Barta's rule for the spin-1/2 XXZ model on a bow tie

The bonds ⟨ij⟩ are 1–2, 1–3, 2–3, 3–4, 3–5, 4–5. H = Σ J [SᵢˣSⱼˣ + SᵢʸSⱼʸ + Δ SᵢᶻSⱼᶻ], in the sector whose total Sᶻ is N below its maximum. Does Barta's rule, that E₀ ≥ min Hψ/ψ for positive ψ, apply to the lowest level E₀ of the sector named? Enclose that level.
  (a) N = 2; J = 4; Δ = 1; even under the site swap (1 2)(4 5) and even under the site swap (1 4)(2 5)
  (b) N = 2; J = 4; Δ = 2; even under the site swap (1 2)(4 5) and even under the site swap (1 4)(2 5)
  (c) N = 2; J = 4 on 1–2, 4–5 and 8 elsewhere; Δ = −2; even under the site swap (1 2)(4 5) and even under the site swap (1 4)(2 5)

Bounds are rounded outwards (lower ones down, upper ones up). Percentages come from the rounded numbers as printed.

(a) The amplitudes (with their weights) are ψ₁ on ↓↓↑↑↑ (2), ψ₂ on ↓↑↓↑↑ (4), ψ₃ on ↓↑↑↓↑ (2), ψ₄ on ↓↑↑↑↓ (2). The weight w counts the configurations that share an amplitude, up to a sign. H is symmetric for the squared norm Σ wψ², and ⟨H⟩ = Σ wψ(Hψ)/Σ wψ². Now
  (Hψ)₁ = 2ψ₁ + 4ψ₂
  (Hψ)₂ = 2ψ₁ + 2ψ₃ + 2ψ₄
  (Hψ)₃ = 4ψ₂ − 2ψ₃ + 4ψ₄
  (Hψ)₄ = 4ψ₂ + 4ψ₃ − 2ψ₄
The rule needs every off-diagonal element of H to be negative or zero. Around ψ₃ → ψ₂ → ψ₄ → ψ₃ the elements are 4, 2, 4. An odd number are positive, and changing the signs of amplitudes keeps the elements' product. So they cannot all be made negative, and the rule does not apply.

For an upper bound, ψ = (0, 0, 1, −1) has Hψ = (0, 0, −6, 6) and ⟨H⟩ = (−12 − 12)/(2 + 2) = −6. Yet (1, 1, 1, 1) goes to (6, 6, 6, 6), from which the rule would give the false E₀ ≥ 6.

Making every off-diagonal element negative can only lower E₀, as replacing ψ by |ψ| shows, and then the rule holds. That matrix maps (2, 5, 9, 9) to (−16, −40, −74, −74), so E₀ ≥ −74/9 ≥ −8.2223. Completing squares keeps the signs:
  ⟨ψ|H + 6|ψ⟩ = 4(2ψ₁ + ψ₂)² + 8(ψ₂ + ψ₃ + ψ₄)² + 12ψ₂² ≥ 0,
so E₀ ≥ −6. The bounds meet, so E₀ = −6.

(b) Now
  (Hψ)₁ = 4ψ₁ + 4ψ₂
  (Hψ)₂ = 2ψ₁ − 2ψ₂ + 2ψ₃ + 2ψ₄
  (Hψ)₃ = 4ψ₂ − 4ψ₃ + 4ψ₄
  (Hψ)₄ = 4ψ₂ + 4ψ₃ − 4ψ₄
Around ψ₃ → ψ₂ → ψ₄ → ψ₃ the elements are 4, 2, 4, so again the rule does not apply.

For an upper bound, ψ = (0, 0, 1, −1) has Hψ = (0, 0, −8, 8) and ⟨H⟩ = (−16 − 16)/(2 + 2) = −8. Yet (1, 1, 1, 1) goes to (8, 4, 4, 4), from which the rule would give the false E₀ ≥ 4.

With its off-diagonal elements made negative, H maps (2, 6, 11, 11) to (−16, −60, −112, −112), so E₀ ≥ −112/11 ≥ −10.1819. Better,
  ⟨ψ|H + 8|ψ⟩ = (8/3)(3ψ₁ + ψ₂)² + 8(ψ₂ + ψ₃ + ψ₄)² + (40/3)ψ₂² ≥ 0,
so E₀ ≥ −8. The bounds meet, so E₀ = −8.

(c) Now
  (Hψ)₁ = −4ψ₁ + 8ψ₂
  (Hψ)₂ = 4ψ₁ + 10ψ₂ + 4ψ₃ + 4ψ₄
  (Hψ)₃ = 8ψ₂ + 4ψ₃ + 4ψ₄
  (Hψ)₄ = 8ψ₂ + 4ψ₃ + 4ψ₄
Around ψ₃ → ψ₂ → ψ₄ → ψ₃ the elements are 8, 4, 4, so again the rule does not apply.

For an upper bound, ψ = (6, −2, 1, 1) has Hψ = (−40, 12, −8, −8) and ⟨H⟩ = (−480 − 96 − 16 − 16)/(72 + 16 + 2 + 2) = −152/23 ≤ −6.6086. Yet (1, 3, 2, 2) goes to (20, 50, 40, 40), from which the rule would give the false E₀ ≥ 50/3.

With its off-diagonal elements made negative, H maps (2, 1, 1, 1) to (−16, −6, −8, −8), so E₀ ≥ −8. Better,
  ⟨ψ|H + 34/5|ψ⟩ = (4/35)(7ψ₁ + 20ψ₂)² + (4/135)(20ψ₂ + 27ψ₃ + 10ψ₄)² + (68/4995)(20ψ₂ + 37ψ₄)² + (5424/1295)ψ₂² ≥ 0,
so E₀ ≥ −34/5.

Hence −6.8 ≤ E₀ ≤ −6.6086, a gap of 7.3% of the trial energy's depth below the best unsymmetrized configuration (at −4). Numerically (uncertified) E₀ ≈ −6.6152, so the lower bound has 97% of the slack.